The magnetization curve of the spin-(2, ½, ½) Heisenberg diamond chain with bonds between its nodes

Each cell n ∈ ℤ has spins aₙ, bₙ and cₙ of lengths 2, ½ and ½ (ħ = 1), and

H = H₀ − h Sᶻ_total, with H₀ = Σₙ [aₙ·bₙ + aₙ·cₙ + bₙ·aₙ₊₁ + cₙ·aₙ₊₁ + bₙ·cₙ − 1.5 aₙ·aₙ₊₁].

Bound M, the ground state's Sᶻ per cell, for h ≥ 0.

Bounds on energies, M and h are rounded outwards (lower ones down, upper ones up). Widths come from the printed bounds.

Let e(h) be the ground-state energy per cell. At h = 2.5, the translates of

K = a₁·b₁ + a₁·c₁ + b₁·a₂ + c₁·a₂ + b₁·c₁ − 1.5 a₁·a₂ − 1.25 aᶻ₁ − 1.25 aᶻ₂ − 2.5 bᶻ₁ − 2.5 cᶻ₁

add up to H. The lowest sectors of K begin at −11.904 for total Sᶻ = 1 (16 states), −12.818 for 2 (12), −13.6915 for 3 (8) and −12.058 for 4 (4). So e(2.5) ≥ −13.692.

Below, L ≤ e comes in the same way from clusters of up to eight spins, with the best added operator that cancels between translates. These are separate certificates, which are not printed, and L(2.5) = −13.024 improves on the bound from K. A matrix-product state with ⟨H₀⟩ ≤ ε and magnetization m (both rounded safely) gives e ≤ U = ε − hm, rounded up. Reversing all spins shows that M ≥ 0 for h > 0. A ground state at h is a trial state at h′, so (h′ − h)M ≤ U(h) − L(h′), and the best h′ on each side gives the last column. A cluster certificate proves M = 3 for h > 6.001.

h | ε | m | U | L | proved M
0 | −10.3802 | 1 | −10.3802 | −10.75001 | within ±1.06
0.5 | −10.3802 | 1 | −10.8802 | −11.16 | 0.26 to 1.08
1 | −10.3802 | 1 | −11.3802 | −11.606 | 0.63 to 1.10
1.5 | −10.3802 | 1 | −11.8802 | −12.068 | 0.75 to 1.15
2 | −10.3802 | 1 | −12.3802 | −12.54 | 0.81 to 1.25
2.5 | −10.328 | 1.0209 | −12.8802 | −13.024 | 0.86 to 1.47
3 | −9.5446 | 1.3074 | −13.4668 | −13.624 | 0.93 to 1.71
3.5 | −8.7085 | 1.5647 | −14.1849 | −14.341 | 1.16 to 1.95
4 | −7.7433 | 1.822 | −15.0313 | −15.172 | 1.40 to 2.19
4.5 | −6.6363 | 2.0825 | −16.0075 | −16.125 | 1.67 to 2.44
5 | −5.3727 | 2.3484 | −17.1147 | −17.229 | 1.97 to 2.64
5.5 | −3.9047 | 2.6278 | −18.3576 | −18.438 | 2.25 to 2.79
6 | −1.75001 | 2.99999 | −19.74995 | −19.75001 | 2.62 to 3
6.5 | −1.75 | 3 | −21.25 | −21.25 | 3

The trial states stay at m ≈ 1 (1/3 of saturation) from h = 0 to 2, but with U − L up to 0.36981 there, M is held only loosely. The trial state at h = 0 has, averaged over n, ⟨aᶻₙ⟩ = 1.851, ⟨bᶻₙ⟩ = −0.425, ⟨cᶻₙ⟩ = −0.425, ⟨aₙ·bₙ⟩ = −1.195, ⟨aₙ·cₙ⟩ = −1.195, ⟨bₙ·aₙ₊₁⟩ = −1.195, ⟨cₙ·aₙ₊₁⟩ = −1.195, ⟨bₙ·cₙ⟩ = 0.250 and ⟨aₙ·aₙ₊₁⟩ = 3.901.

At h = 1, the rows 0 and 2.5 give (−10.75001 + 11.3802)/1 ≤ M ≤ (−11.3802 + 13.024)/1.5. That interval depends on the cluster (a run of sites in the order a₁, b₁, c₁, a₂, …) as follows.

best of up to three clusters of each length, by the sum of both L | L(0) | L(2.5) | M(1) | width, as a part of saturation | time
a₁…a₂ | −10.75001 | −13.692 | 0.63 to 1.55 | 31% | 0.2 s
a₁…b₂ | −10.75001 | −13.507 | 0.63 to 1.42 | 26% | 0.5 s
a₁…c₂ | −10.75001 | −13.25001 | 0.63 to 1.25 | 21% | 0.9 s
b₁…b₃ | −10.75001 | −13.136 | 0.63 to 1.18 | 18% | 3 s
first table (up to 8 spins) | −10.75001 | −13.024 | 0.63 to 1.10 | 16% | 12 s

The rounded table can't prove an exactly flat plateau, but it limits how wide one can be. A state of magnetization M has ⟨H₀⟩ ≥ L + hM for every row of the first table. To be a ground state it must lie at or below every trial energy, which is possible only between the fields listed here for chosen values of M.

M | ⟨H₀⟩ ≥ | lowest h | highest h
0 | −10.75001 | 0 | (−10.3802 + 10.75001)/1 ≤ 0.37
1 | −10.524 | 0 | (−9.5446 + 10.524)/(1.3074 − 1) ≤ 3.19
2 | −7.125 | (−7.125 + 8.7085)/(2 − 1.5647) ≥ 3.63 | (−5.3727 + 7.125)/(2.3484 − 2) ≤ 5.03